Torsional levels of 8-hydroxyquinoline

Let φ be the C(also bonded to C and N)–C–O–H dihedral angle of 8-hydroxyquinoline (SMILES Oc1cccc2cccnc12). In cm⁻¹, on 2π-periodic functions,

H = −(d/dφ)F(d/dφ) + V, F = 20.4 − 0.7 cos φ,
V = 2731 − 1337 cos φ − 1274 cos 2φ − 100 cos 3φ − 20 cos 4φ.

V was fitted to MP2/def2-TZVP energies along a relaxed scan (rms error 10 cm⁻¹), and F to the inverse reduced moment of inertia; the rounded numbers define H. Let E₀ < E₁ < … be the levels whose states are even in φ. Bound the ground level E₀ and the spacings above it, and find what they prove about the shape of 8-hydroxyquinoline. All claims are about this model, not about experiment.

Bounds, including derived ones, the tabulated min U and any figure marked "at least", are rounded outwards (lower ones down, upper ones up). Percentages come from the printed numbers.

Between 0° and 180°, V peaks at 103° (4101.6). The well at 0° has V = 0.00 and V″ = 7653.0, so its harmonic quantum is √(2·19.700·7653.0) = 549.12 and its harmonic ground level 274.56. The well at 180° has V = 2874.00 and V″ = 3179.0, so its harmonic quantum is √(2·21.100·3179.0) = 366.27 and its harmonic ground level 3057.14.

For any S(φ), Barta's inequality with exp S gives E₀ ≥ min U, where U = V − (FS′)′ − FS′². A cosine series S makes U a polynomial in cos φ, whose minimum is checked by Sturm's theorem.

S = 13.34 cos φ gives U ≈ 915.85 − 1033.72 cos φ + 531.81 cos 2φ − 131.14 cos 3φ − 20.00 cos 4φ, with the minima 262.80 at 0° and 264.93 at 69°.

S = 12.68846 cos φ + 0.24319 cos 2φ gives a U with the minima 269.1260 at 0° and 269.1257 at 19°.

S = 13.433443 cos φ − 0.0559646 cos 2φ + 0.0503126 cos 3φ gives a U with the minima 269.149060 at 8° and 269.149069 at 26°.

cosines in S | best min U found | distance to the upper bound 269.149576, relative to the zero-point energy 269 | time
1 | 262.7 | 2.4% | 90 ms
2 | 269.125 | 0.0091% | 100 ms
3 | 269.14906 | 0.00019% | 200 ms

Excited levels need another argument. Keep cos mφ for m ≤ M. Within the omitted waves H ≥ 19.7m², and only the first 4 of them couple back, so a finite matrix bounds every level from below. That floor passes E₄ only from m ≈ √(3050/19.7) = 12.4. The upper ends are Ritz values, and the results after this table use M = 28. Rows that would repeat the one above are left out.

M | E₀ | E₄ | time
8 | [262.3, 272.3] | [2382, 3676] | 8 ms
12 | [269.139, 269.163] | [3049, 3123] | 9 ms
16 | [269.149571, 269.149586] | [3049.968797, 3049.968837] | 10 ms
20 | [269.149575, 269.149576] | [3049.968812, 3049.968813] | 20 ms

In this table Barta's bound with 3 cosines is passed at M = 16. The lowest harmonic level, 274.56, is too high by at least 5.4.

With E₁ in [1298.5008, 1298.5009], the spacing E₁ − E₀ is 1029.3 to 1029.4. The same truncation works in the other sector, where the bounds are subtracted before rounding. Among sin mφ, the lowest level is 526.44 to 526.45 above E₀. E₀ is about 3832.5 below the lowest peak, at 103°.

Which levels belong to the well at 180°? A Ritz vector's residual, over the certified distance to the neighbouring levels, bounds the error in any probability (Davis–Kahan), here by 9×10⁻⁵. The weights from 103° to 180°, with its symmetric images, are:

level | energy | weight
E₀ | [269.149575, 269.149576] | ≤ 0.001
E₁ | [1298.5008, 1298.5009] | ≤ 0.001
E₂ | [2228.8376, 2228.8377] | ≤ 0.001
E₃ | [3046.6731, 3046.6732] | ≤ 0.001
E₄ | [3049.968812, 3049.968813] | ≥ 0.999

So E₄ is the first of these levels to lie mostly in that range, and it is below the well's rim, 4101.6. That conformer of 8-hydroxyquinoline is 2780.8 to 2780.9 cm⁻¹ above the ground level. Against the well at 0°, the minima alone would say 2874.00, and the harmonic levels 2782.58.

Gaps and ratios use the printed bounds unless stated. Intermediate decimals and uncertified values are each rounded from full precision.